Delsarte–Yudin and Cohn–Woo three-point bounds for 38 axes on ℝP⁹ with the frame potential (1 − r²)³

N = 38 undirected axes in ℝ¹⁰ act as classical particles. Two at an angle θ have the distance r = sin θ. The energy E sums (1 − r²)³ over all 703 pairs, and E₀ is its minimum.

Bounds are rounded outwards (lower ones down, upper ones up). The percentages that pairs and triples leave or close come from the printed bounds.

With t = cos²θ, a pair has f(t) = t³. The zonal polynomials of ℝP⁹ are P₁ = (10t − 1)/9, P₂ = (56t² − 24t + 1)/33, P₃ = (1344t³ − 1120t² + 210t − 5)/429, P₄ = (8448t⁴ − 10752t³ + 4032t² − 448t + 7)/1287, … By the addition theorem, each structure factor S_k = 1 + (1/19) Σ_pairs P_k(t) is a sum of squares. For h = Σ c_k P_k,
E = 722 c₀ − 19 h(1) + Σ_pairs (f − h) + 19 Σ_(k≥1) c_k S_k,
so E₀ ≥ 722 c₀ − 19 h(1) if h ≤ f and c₁, c₂, … ≥ 0.

Where should h touch f? The uniform moments are ⟨t^j⟩ = 1/10, 1/40, … If S₁ to S_m vanished, a particle's 37 partners would have Σ t^j = 38⟨t^j⟩ − 1 = 14/5, −1/20, … up to j = m. Rule m, the Gauss or Radau quadrature for these sums, puts w partners at each root t of a polynomial. As f's derivatives are nonnegative, its Hermite interpolant there is an h ≤ f. Each has c_k ≥ 0, and proves E₀ ≥ 19 Σ w f. The last column is the rule's own 1 + Σ w P_(m+1)(t), which no real configuration can make negative. All entries are calculated from the unrounded t and w.
m | polynomial | t (w) | f(t) | lower bound | S_(m+1)
1 | 185t − 14 | 0.076 (37) | 0.0004334 | 0.304 | 0.44
At m = 2, the rule has a root outside (0, 1). Rule 1 has S₃ = 1.4, S₄ = 0.76, S₅ = 1.1, S₆ = 0.97, S₇ = 0.99, and nothing negative up to k = 12, so by duality those degrees add nothing.

The tangent at t = 0.08 is, to 6 decimals,
h = 0.000512 + 0.0192(t − 0.08)
= −0.001024 + 0.0192t
= 0.000896 + 0.01728 P₁.
Here f − h = (t − 0.08)² f⁽²⁾(ξ)/2 ≥ 0, h(1) = 0.018176 and E₀ ≥ 0.30.

Rule 1 needs equiangular axes with Σ_z (x·z)(z·y) = (19/5) x·y. Among the 36 triangles on a pair, positive minus negative products of cosines would number (9/5)/√t = 6.5433, so 21.272 would be positive, which isn't an integer. About one particle, each of its partners would see others at azimuthal cosines 0.216 (×21.272), −0.379 (×14.728), so (from the unrounded values) their structure factors on S⁸ would start 0, 0, 0.56, 0.41, 1.52, 1.42.

For three distinct particles x, y, z let u = x·y, v = x·z, p = y·z − uv and q = (1 − u²)(1 − v²). The zonal polynomials of the azimuths about x become Q₀ = 1, Q₁ = p, Q₂ = (9p² − q)/8, Q₃ = (11p³ − 3pq)/8, Q₄ = (143p⁴ − 66p²q + 3q²)/80, Q₅ = (39p⁵ − 26p³q + 3pq²)/16, … Averaged over triples, for i, j of the parity of k, M_k[i, j] = 36⟨u^i v^j Q_k⟩ + ⟨u^(i+j) (1 − u²)^k⟩ is positive semidefinite, by the same addition theorem, and the Gram determinant requires q ≥ p². A semidefinite program adds this up to total degree D, and interval arithmetic verifies its bound (D = 20 lost precision and is left out).
D | moments | nearest shells t (w) with w > 0.06, uncertified | lower bound | seconds
8 | 14 | 0.08 (37) | no gain | 0.3
12 | 33 | 0.08 (37) | no gain | 1.3
16 | 63 | 0.08 (37) | no gain | 1.4

The best of 1000 numerical descents has, numerically, 5 kinds of site (16 + 8 + 8 + 4 + 2), with t from 0 to 0.155. Its verified energy gives 0.304 ≤ E₀ ≤ 0.430. Pairs alone leave 29% of the upper bound. Triples close 0% of that at D = 8, 0% at D = 12 and 0% at D = 16, leaving 29%.